A sum of squares for a Heisenberg magnet on a graph of seven sites and nine bonds

Site i has spin sᵢ and spin vector Sᵢ (ħ = 1). Enclose the lowest eigenvalue E₀ of
  (a) H = 3S₁·S₂ + 3S₁·S₃ + 3S₂·S₃ + 4S₃·S₄ + 4S₄·S₅ + 4S₄·S₆ + 3S₄·S₇ + 2S₅·S₇ + 2S₆·S₇, with all spins 1/2
  (b) H = S₁·S₂ + S₁·S₃ + S₂·S₃ + S₃·S₄ + S₄·S₅ + S₄·S₆ + S₄·S₇ + 2S₅·S₇ + 2S₆·S₇, with all spins 1/2

Bounds are rounded outwards (lower ones down, upper ones up). Percentages come from the rounded numbers as printed.

(a) The aim is to write the energy as a constant plus squares A†A, whose means cannot be negative. Write [i j] for 4Sᵢ·Sⱼ. For spins ½, [i j]² = 3 − 2[i j] and [i j][j k] + [j k][i j] = 2[i k]. H is unchanged by the site permutations (1 2) and (5 6). Average the ground state over the group that these generate, and write ≃ between operators that then have equal means. Let K = 4H ≃ 3[1 2] + 6[1 3] + 4[3 4] + 8[4 5] + 3[4 7] + 4[5 7], and take
  A₁ = 9 − 4[3 5] − 2[3 7] + 2[5 7] + [6 7]
    A₁² = 156 − 112[3 5] − 60[3 7] + 44[5 7] + 16[6 7] − 8[3 5][6 7] − 4[3 6] + 4[5 6] ≃ 156 − 116[3 5] − 60[3 7] + 60[5 7] − 8[3 5][6 7] + 4[5 6]
  A₂ = 4 + [3 4] + [4 5] + [4 6] + [4 7]
    A₂² = 28 + 6[3 4] + 6[4 5] + 6[4 6] + 6[4 7] + 2[3 5] + 2[3 6] + 2[3 7] + 2[5 6] + 2[5 7] + 2[6 7] ≃ 28 + 6[3 4] + 12[4 5] + 6[4 7] + 4[3 5] + 2[3 7] + 2[5 6] + 4[5 7]
  A₃ = 3 + [1 2] + [1 3] + [2 3]
    A₃² = 18 + 6[1 2] + 6[1 3] + 6[2 3] ≃ 18 + 6[1 2] + 12[1 3]
Let W = 2A₁² + 60A₂² + 45A₃², and compare it with the energy term by term:
operator | coefficient in W | in 90K
[1 2] | 45·6 = 270 | 270
[1 3] | 45·12 = 540 | 540
[3 4] | 60·6 = 360 | 360
[4 5] | 60·12 = 720 | 720
[4 7] | 60·6 = 360 | 270
[5 7] | 2·60 + 60·4 = 360 | 360
[3 5] | 2·(−116) + 60·4 = 8 | 0
[3 7] | 2·(−60) + 60·2 = 0 | 0
[3 5][6 7] | 2·(−8) = −16 | 0
[5 6] | 2·4 + 60·2 = 128 | 0
1 | 2·156 + 60·28 + 45·18 = 2802 | 0
So 90K ≃ W − 2802 − 90[4 7] − 8[3 5] + 16[3 5][6 7] − 128[5 6]. As ⟨W⟩ ≥ 0 and each bracket is −3 or 1, 4E₀ ≥ (−2802 − 90 − 8 − 48 − 128)/90 = −1538/45 ≥ −34.1778.

For an upper bound, take −2a + 2b + c, where a = (1,2)(3,4)(5,7), b = (1,2)(4,5)(6,7), c = (1,2)(3,7)(5,6) are products of singlets (↑↓ − ↓↑)/√2, with the free spin up. Between two of them, Sᵢ·Sⱼ is −3/4 or 3/4 times the overlap if their bonds link i to j in an odd or even number of steps, and otherwise 0. So
  ⟨a|H|a⟩ = (3/4)(−3 − 4 − 2) = −27/4
  ⟨a|b⟩ = −1/4, ⟨a|H|b⟩ = (−3/16)(−3 − 4 − 4 − 4 + 3 − 2 − 2) = 3
  ⟨a|c⟩ = 1/4, ⟨a|H|c⟩ = (3/16)(−3 − 4 − 4 + 4 + 3 − 2 + 2) = −3/4
  ⟨b|H|b⟩ = (3/4)(−3 − 4 − 2) = −27/4
  ⟨b|c⟩ = −1/4, ⟨b|H|c⟩ = (−3/16)(−3 + 4 − 4 + 4 − 3 + 2 − 2) = 3/8
  ⟨c|H|c⟩ = (3/4)(−3) = −9/4
and ⟨H⟩ = [4·(−27/4) − 8·3 − 4·(−3/4) + 4·(−27/4) + 4·(3/8) − 9/4]/[4 − 8·(−1/4) − 4·(1/4) + 4 + 4·(−1/4) + 1] = −101/12 ≤ −8.4166.

Hence −8.5445 ≤ E₀ ≤ −8.4166, a gap of 1.5% of the trial energy's depth below the spectrum's mean (at 0). Numerically (uncertified) E₀ ≈ −8.4354, so the lower bound has 85% of the slack.

(b) Average as before. Let K = 4H ≃ [1 2] + 2[1 3] + [3 4] + 2[4 5] + [4 7] + 4[5 7], and take
  A₁ = 4 + [5 7] + [6 7]
    A₁² = 22 + 6[5 7] + 6[6 7] + 2[5 6] ≃ 22 + 12[5 7] + 2[5 6]
  A₂ = 4 + [3 4] + [4 5] + [4 6] + [4 7]
    A₂² = 28 + 6[3 4] + 6[4 5] + 6[4 6] + 6[4 7] + 2[3 5] + 2[3 6] + 2[3 7] + 2[5 6] + 2[5 7] + 2[6 7] ≃ 28 + 6[3 4] + 12[4 5] + 6[4 7] + 4[3 5] + 2[3 7] + 2[5 6] + 4[5 7]
  A₃ = 3 + [1 2] + [1 3] + [2 3]
    A₃² = 18 + 6[1 2] + 6[1 3] + 6[2 3] ≃ 18 + 6[1 2] + 12[1 3]
  A₄ = [3 6] + [3 7]
    A₄² = 6 − 2[3 6] + 2[6 7] − 2[3 7] ≃ 6 − 2[3 5] + 2[5 7] − 2[3 7]
Let W = 3A₁² + 2A₂² + 2A₃² + 2A₄²:
operator | in W | in 12K
[1 2] | 2·6 = 12 | 12
[1 3] | 2·12 = 24 | 24
[3 4] | 2·6 = 12 | 12
[4 5] | 2·12 = 24 | 24
[4 7] | 2·6 = 12 | 12
[5 7] | 3·12 + 2·4 + 2·2 = 48 | 48
[5 6] | 3·2 + 2·2 = 10 | 0
[3 5] | 2·4 + 2·(−2) = 4 | 0
[3 7] | 2·2 + 2·(−2) = 0 | 0
1 | 3·22 + 2·28 + 2·18 + 2·6 = 170 | 0
So 12K ≃ W − 170 − 10[5 6] − 4[3 5]. Thus 4E₀ ≥ (−170 − 10 − 4)/12 = −46/3 ≥ −15.3334.

For an upper bound, take a + b − c − d, where a = (1,2)(3,4)(5,7), b = (1,2)(3,4)(6,7), c = (1,2)(4,5)(6,7), d = (1,2)(4,6)(5,7). So
  ⟨a|H|a⟩ = (3/4)(−1 − 1 − 2) = −3
  ⟨a|b⟩ = 1/2, ⟨a|H|b⟩ = (3/8)(−1 − 1 − 2 − 2) = −9/4
  ⟨a|c⟩ = −1/4, ⟨a|H|c⟩ = (−3/16)(−1 − 1 − 1 − 1 + 1 − 2 − 2) = 21/16
  ⟨a|d⟩ = −1/2, ⟨a|H|d⟩ = (−3/8)(−1 − 1 − 1 − 2) = 15/8
  ⟨b|H|b⟩ = (3/4)(−1 − 1 − 2) = −3
  ⟨b|c⟩ = −1/2, ⟨b|H|c⟩ = (−3/8)(−1 − 1 − 1 − 2) = 15/8
  ⟨b|d⟩ = −1/4, ⟨b|H|d⟩ = (−3/16)(−1 − 1 − 1 − 1 + 1 − 2 − 2) = 21/16
  ⟨c|H|c⟩ = (3/4)(−1 − 1 − 2) = −3
  ⟨c|d⟩ = 1/2, ⟨c|H|d⟩ = (3/8)(−1 − 1 − 1 + 1 − 2 − 2) = −9/4
  ⟨d|H|d⟩ = (3/4)(−1 − 1 − 2) = −3
and ⟨H⟩ = [−3 + 2·(−9/4) − 2·(21/16) − 2·(15/8) − 3 − 2·(15/8) − 2·(21/16) − 3 + 2·(−9/4) − 3]/[1 + 2·(1/2) − 2·(−1/4) − 2·(−1/2) + 1 − 2·(−1/2) − 2·(−1/4) + 1 + 2·(1/2) + 1] = −15/4 = −3.75.

Hence −3.8334 ≤ E₀ ≤ −3.75, a gap of 2.2% of the trial energy's depth below the spectrum's mean (at 0). Numerically E₀ ≈ −3.7500, so the lower bound has all of the slack.